Band bottom of a body-centred cubic array of quantum dots with space group Im3̄m

A particle in the infinite continuum has H = −∇²/(4π²) + V. The cell is spanned by perpendicular vectors of length 1, with the extra translation (1/2, 1/2, 1/2). With centres in fractional coordinates, V = −3 in a ball of radius 0.33 centred at (0, 0, 0); and V = 0 elsewhere. Bound its least energy E₀.

Bounds are rounded outwards (lower ones down, upper ones up), and each term in a sum's upper bound is rounded up. Percentage widths come from the printed numbers.

The balls fill f = 2×(4π/3)×0.33³ ≈ 0.30107 of the cell. So ⟨V⟩ ≈ −0.9032, its variance is σ² ≈ 1.894, and −3 ≤ E₀ ≤ −0.903. Wave vectors are listed in the reciprocal basis, so exp(2πi G·r) is periodic for integers G = (h, j, l) with h + j + l even, and |G|² = h² + j² + l². The ground state is periodic, and every wave but the constant has kinetic energy t = |G|² ≥ 2. Temple's bound fails, since 2 − 3 doesn't exceed ⟨V⟩. Capping all those t at 2 lowers H to 2 + V minus 2 times the projector on the constant. So E is a lower bound if 2 + V − E is positive, with harmonic mean at least 2. At E = −1.935 that mean is 1/(0.30107/0.935 + 0.69893/3.935) ≈ 2.0015.

The Fourier coefficients are V(G) = V f F S, where F = 3(sin x − x cos x)/x³ at x = 2π|G| × radius, and S is the mean of exp(−2πi G·r) over the centres. Let w sum |V(G)|² over a set of equivalent G, so that by Parseval the w total σ². Off the constant, H ≥ t − 3, so by the Schur complement any E below −1 with Σ w/(t − 3 − E) ≤ ⟨V⟩ − E is a lower bound. Try E = −2.127, with F and w calculated from unrounded values:

G | count | t | x | F | S | w | w/(t − 0.873) ≤
(1, 1, 0) | 12 | 2 | 2.93 | 0.366 | 1 | 1.3114 | 1.1637
(2, 0, 0) | 6 | 4 | 4.15 | 0.058 | 1 | 0.0164 | 0.0053
(2, 1, 1) | 24 | 6 | 5.08 | −0.063 | 1 | 0.0778 | 0.0152
(2, 2, 0) | 12 | 8 | 5.86 | −0.086 | 1 | 0.07196 | 0.0101
(3, 1, 0) | 24 | 10 | 6.56 | −0.064 | 1 | 0.0810 | 0.0089
(2, 2, 2) | 8 | 12 | 7.18 | −0.030 | 1 | 0.00581 | 0.0006
(3, 2, 1) | 48 | 14 | 7.76 | 0.002 | 1 | 0.000103 | 0.0001
(4, 0, 0) | 6 | 16 | 8.29 | 0.023 | 1 | 0.00266 | 0.0002

The remaining 0.327, or 17% of σ², has t ≥ 18 and adds at most 0.0191. The total, 1.2232, is under ⟨V⟩ − E ≥ 1.2238, so E₀ ≥ −2.127, which is worse than −1.935.

In real space, cut out a ball of radius 0.433 around each dot, with a free (Neumann) wall, which can only lower the energy. These don't overlap, and H ≥ 0 between them. At E = −1.886 the radial solution sin(qr)/r has q ≈ 6.632, no node, and u′/u ≈ −7.74 at r = 0.33. The outer solution, with decay rate 8.629 and no slope at the wall, has the lower value −7.75 there. Joined, they make a positive u with Hu ≥ Eu, so E₀ ≥ −1.886, which is better than −1.935.

Now keep all waves below t = Λ, and write [g] for a function's matrix in them. Schur's bound subtracts ([V²] − [V]²)/(Λ − 3 − E) from [V]. Capping the kinetic energy at Λ replaces [V] by [1/(Λ + V − E)]⁻¹ − Λ + E, since a positive g is at least [1/g]⁻¹. Either way, E is a lower bound if t plus that matrix has no eigenvalue below E.

waves | Λ | Ritz (upper) | Schur | capped | width/(⟨V⟩ − E₀) | time
1 | 2 | −0.90 | −2.33 | −1.94 | 123% | 5 ms
13 | 4 | −1.69 | −1.93 | −1.83 | 17% | 6 ms
55 | 10 | −1.735 | −1.780 | −1.772 | 4.4% | 11 ms
141 | 18 | −1.745 | −1.762 | −1.760 | 1.8% | 34 ms
381 | 34 | −1.7489 | −1.7547 | −1.7544 | 0.65% | 0.3 s
959 | 62 | −1.7503 | −1.7525 | −1.7525 | 0.26% | 2.4 s

So −1.7525 ≤ E₀ ≤ −1.7503. The table's percentages take ⟨V⟩ − E₀ as 0.8471. From 141 waves on, the width falls about as Λ^−1.6. The Ritz state has kinetic energy 0.71, and 82% of its weight in the balls, which fill 30%.

Second-order perturbation theory has Σw/t ≈ 0.6557 + 0.0041 + 0.0130 + 0.0090 + 0.0081 + 0.0005 + 7×10⁻⁶ + 0.0002, plus at most 0.0182. Its energy, in [−1.613, −1.593], is provably too high.

At other strengths:

V scaled by | ⟨V⟩ | capped, one wave | E₀ from 381 waves
−1 | 0.903 | 0.392 | [0.4884, 0.4928]
0.25 | −0.226 | −0.293 | [−0.2754, −0.2748]
1 | −0.903 | −1.935 | [−1.7544, −1.7489]
4 | −3.613 | −10.677 | [−10.263, −10.235]